Weighted clusters for the spin-1 bilinear-biquadratic model on a six-coordinated tetragonal net, J = (−1, −1), b = 2

Spins 1 sit on an infinite six-coordinated tetragonal net. Its 3D cell has four sites (A1 to A4), and A2(−1,0,−1) is A2 shifted by (−1,0,−1) cells. Each cell's twelve bonds form two symmetry classes:
class 1, J₁ = −1: A1–A2, A1–A2(−1,0,−1), A1–A3, A1–A3(0,1,−1), A2–A4, A2–A4(0,1,1), A3–A4, A3–A4(−1,0,1) (making separate nets)
class 2, J₂ = −1: A1–A1(0,0,1), A2–A2(0,0,1), A3–A3(0,0,1), A4–A4(0,0,1) (making chains)
H = Σ J [Sᵢ·Sⱼ + b (Sᵢ·Sⱼ)²] counts each bond once, with b = 2 and ħ = 1. Bound the ground-state energy per site, e.

Bounds are rounded outwards (lower ones down, upper ones up), and a tiny safety margin can shift even round values. Gaps and percentages come from the printed numbers.

Let c₁, c₂ be the means of ⟨S·S⟩ over each class and q₁, q₂ those of ⟨(S·S)²⟩ over each class. Then e = −2c₁ − c₂ − 4q₁ − 2q₂. One bond has S·S = −2, −1, 1 at total spin 0, 1, 2, with levels −6, −1, −3. Term by term, e ≥ −3 × 6 = −18.0000.

Any state bounds e from above. These repeat a unit along the given cell vectors, perhaps with commuting or disjoint gates on top, so that interval arithmetic can evaluate them on the infinite lattice.
optimized unit | repeated by | e ≤
four unentangled spins | (1,0,0) (0,1,0) (0,0,1) | −12 + 10⁻⁶
one 8-site cluster | (1,0,0) (0,1,1) (0,0,2) | −12.1625
one 8-site cluster joined by two 3-site and one 2-site gate | (1,0,0) (0,1,0) (0,0,2) | −12.2302

For Anderson's cluster bound, spread one cell's total couplings, −8 for c₁, −4 for c₂, −16 for q₁ and −8 for q₂, over the matching terms in a cluster, to make an operator W. Averaged over its symmetry copies, ⟨W⟩ = 4e in the ground state, so e ≥ λ/4 for its lowest eigenvalue λ. The weights can be tuned, and other terms added with weights that cancel over equivalent places, since neither changes that average. These are six of 37 clusters tried with tuned weights, each the best trade-off of bound and simplicity in its size range, except V, picked as a weaker contrast:
I, A1 with three of its six neighbours: A1, A1(0,0,−1), A1(0,0,1), A3
II, A1 with four of its six neighbours: A1, A1(0,0,−1), A1(0,0,1), A3, A2(−1,0,−1)
III, A1 with its six neighbours: A1, A1(0,0,1), A1(0,0,−1), A2, A3, A2(−1,0,−1), A3(0,1,−1)
IV, A1 with its six neighbours and one further site: A1, A1(0,0,−1), A1(0,0,1), A3, A2(−1,0,−1), A2, A3(0,1,−1), A3(0,0,−1)
V, a class-1 square with four of its 16 neighbours: A1, A2, A4, A3, A1(0,0,1), A2(0,0,−1), A3(0,0,−1), A4(0,0,1)
VI, A1 with its six neighbours and two further sites: A1, A1(0,0,1), A1(0,0,−1), A2, A3, A2(−1,0,−1), A3(0,1,−1), A4, A4(−1,1,0)

The table has certified lower bounds on e, with the number of free weights in brackets. The gap is from a row's best bound to the best trial state's energy, relative to 4.2302, that state's depth below the infinite-temperature energy −8.
cluster | sites | bonds by class | equal weights | tuned weights | added pair terms | added four-site terms | gap | seconds
I | 4 | 1+2 | −15.0895 | −15.0895 (2) | none free | none free | 68% | <0.1
II | 5 | 2+2 | −13.5193 | none free | none free | none free | 30% | <0.1
III | 7 | 4+2 | −12.9328 | none free | none free | none free | 17% | <0.1
IV | 8 | 5+3 | −13.2057 | −12.9328 (12) | −12.8890 (32) | −12.8887 (104) | 16% | 45
V | 8 | 4+4 | −13.3246 | none free | −13.3160 (2) | none free | 26% | 0.3
VI | 9 | 8+2 | −13.2951 | −12.8710 (2) | −12.8119 (6) | not run | 14% | 2
On VI, tuned weights close 40% of the gap from −13.2951 and added pair terms 5.5%. The 7 sites of III beat the 8 of V by 0.3832.

Number the sites of III from 1 to 7. Equal weights put −2 for c₁ on 1–4, 1–5, 1–6, 1–7; −2 for c₂ on 1–2, 1–3; −4 for q₁ on 1–4, 1–5, 1–6, 1–7; −4 for q₂ on 1–2, 1–3. For total Sᶻ = 0, 1, 2, 3, 4, W's lowest levels are −51.7309, −51.7309, −50.3041, −50.3041, −47.2470, and no other sector goes below the least of them. Interval Cholesky factorization proves W ≥ −51.7310, so e ≥ −12.9328.

The best lower bound is the table's entry for VI with added pair terms, whose certificate isn't printed. So −12.8119 ≤ e ≤ −12.2302, which is 0.2302 to 0.8119 below the unentangled state's −12. Diagonalizing 12 sites with periods (1,0,0) (0,1,0) (0,0,3) gives an uncertified −12.6926.
uncertified mean | optimum of cluster VI | best trial state | difference × coefficient in e
c₁ | −0.3104 | −0.1313 | −0.3582
c₂ | −0.3179 | −0.1873 | −0.1306
q₁ | 2.2838 | 2.0936 | 0.7608
q₂ | 2.3078 | 2.1529 | 0.3098
The last column adds up to 0.5818, which differs from cluster VI's gap of 0.5817 owing to rounding.

Reusing cluster III, without added terms, at other values of b gives these bounds, beside its uncertified means:
b | e ≥ | c₁ | c₂ | q₁ | q₂
0.5 | −4.5001 | 1.00 | 1.00 | 1.00 | 1.00
1 | −6.0001 | 0.26 | 0.26 | 1.74 | 1.74
1.5 | −9.4542 | −0.32 | −0.32 | 2.31 | 2.31
2.5 | −16.4204 | −0.34 | −0.34 | 2.33 | 2.33
3 | −19.9124 | −0.35 | −0.35 | 2.33 | 2.33
4 | −26.9027 | −0.36 | −0.36 | 2.33 | 2.33
Used as a trial state at another b, the original ground state has energy e + (−2q₁ − q₂)(b − 2), which can't be below that row's bound. Since e ≤ −12.2302, b = 4 gives 2q₁ + q₂ ≤ (−26.9027 + 12.2302)/(−2) ≤ 7.337 and b = 1 gives 2q₁ + q₂ ≥ (−6.0001 + 12.2302)/1 ≥ 6.230.